Counting the bound states of a sum of exponentials

A particle in three dimensions has H = −∇² + V with V = −4e^(−r) − 2e^(−3r) (ħ²/2m = 1). How many levels E₀ < E₁ < … lie below the continuum among s states? Also enclose the highest of them.

Bounds are rounded outwards (lower ones down, upper ones up). Gaps and percentages come from the rounded numbers as printed.

All levels below are those among s states. On u = rψ, with u(0) = 0, H acts as −u″ + Vu. Put z = 1 − e^(−r) ∈ (0, 1), so that z′ = 1 − z and V = −6 + 10z − 6z² + 2z³. The continuum starts at 0, which is also the min–max value of any level that doesn't exist.

The Hulthén potential V₀ = −4/z has levels eₙ = −(4 + (n + 1)²)²/(2n + 2)² while (n + 1)² < 4, and a continuum from −4. Since
  z(V − V₀ − 4) = 4 − 10z + 10z² − 6z³ + 2z⁴ = (1 − z)²[2(z − 1/2)² + 7/2] ≥ 0
min–max gives E₁ ≥ −4 + 4 = 0. So there is at most one level among s states.

Take u = (1 + 11z/8)φ with φ = z e^(−5r/8), so that u′/φ = 1/z + 9/8 − 231z/64. Averaging over the normalized φ², ⟨zⁿ⁺¹⟩/⟨zⁿ⟩ = 4(n + 3)/(4n + 17), so ⟨1/z²⟩ = 117/32, ⟨1/z⟩ = 13/8, ⟨z⟩ = 12/17, ⟨z²⟩ = 64/119, ⟨z³⟩ = 256/595, ⟨z⁴⟩ = 6144/17255 and ⟨z⁵⟩ = 8192/27115. Then
  norm = ⟨1 + 11z/4 + 121z²/64⟩ = 1 + 33/17 + 121/119 = 471/119
  kinetic = ⟨1/z² + 9/(4z) − 381/64 − 2079z/256 + 53361z²/4096⟩ = 117/32 + 117/32 − 381/64 − 6237/1088 + 7623/1088 = 2865/1088
  potential = ⟨−6 − 13z/2 + 325z²/32 + 141z³/32 − 187z⁴/32 + 121z⁵/32⟩ = −6 − 78/17 + 650/119 + 1128/595 − 2112/1015 + 2816/2465 = −14386/3451
and E₀ ≤ (2865/1088 − 14386/3451)/(471/119) < −0.3879. That is below 0, so the count among s states is exactly one.

For real W(r), integrating ‖u′ + Wu‖² by parts gives H = A†A + U, with A = d/dr + W and U = V + W′ − W² (it is enough to treat u that vanish near r = 0). As A†A ≥ 0, E₀ ≥ inf U, and a number lies under U if the difference can be written with no negative term. With W = a/z + b + kz, U = −(a² + a)/z² + (a − 2ab)/z − 2ak − b² + k − 6 + (−2bk − k + 10)z − (k² + 6)z² + 2z³, and inf U is largest near a = −1.00, b = 0.868 and k = 0.778. For W = −1/z + 17/20 + 4z/5,
  W′ = 1/z² − 1/z + 4/5 − 4z/5 and W² = 1/z² − 17/(10z) − 351/400 + 34z/25 + 16z²/25
  U = 7/(10z) − 1729/400 + 196z/25 − 166z²/25 + 2z³
  z(U + 169/400) = 7/10 − 39z/10 + 196z²/25 − 166z³/25 + 2z⁴ = (1 − z)[(z − 1/2)²(51/20 − 2z) + (9/100)(z − 5/6)²] ≥ 0
so E₀ ≥ −169/400 = −0.4225.

So −0.4225 ≤ E₀ ≤ −0.3879, a gap of 8.9% of its binding energy. Numerically (uncertified) E₀ ≈ −0.38855. On the same scale the lower bound misses it by 8.7%, and the upper by 0.17%.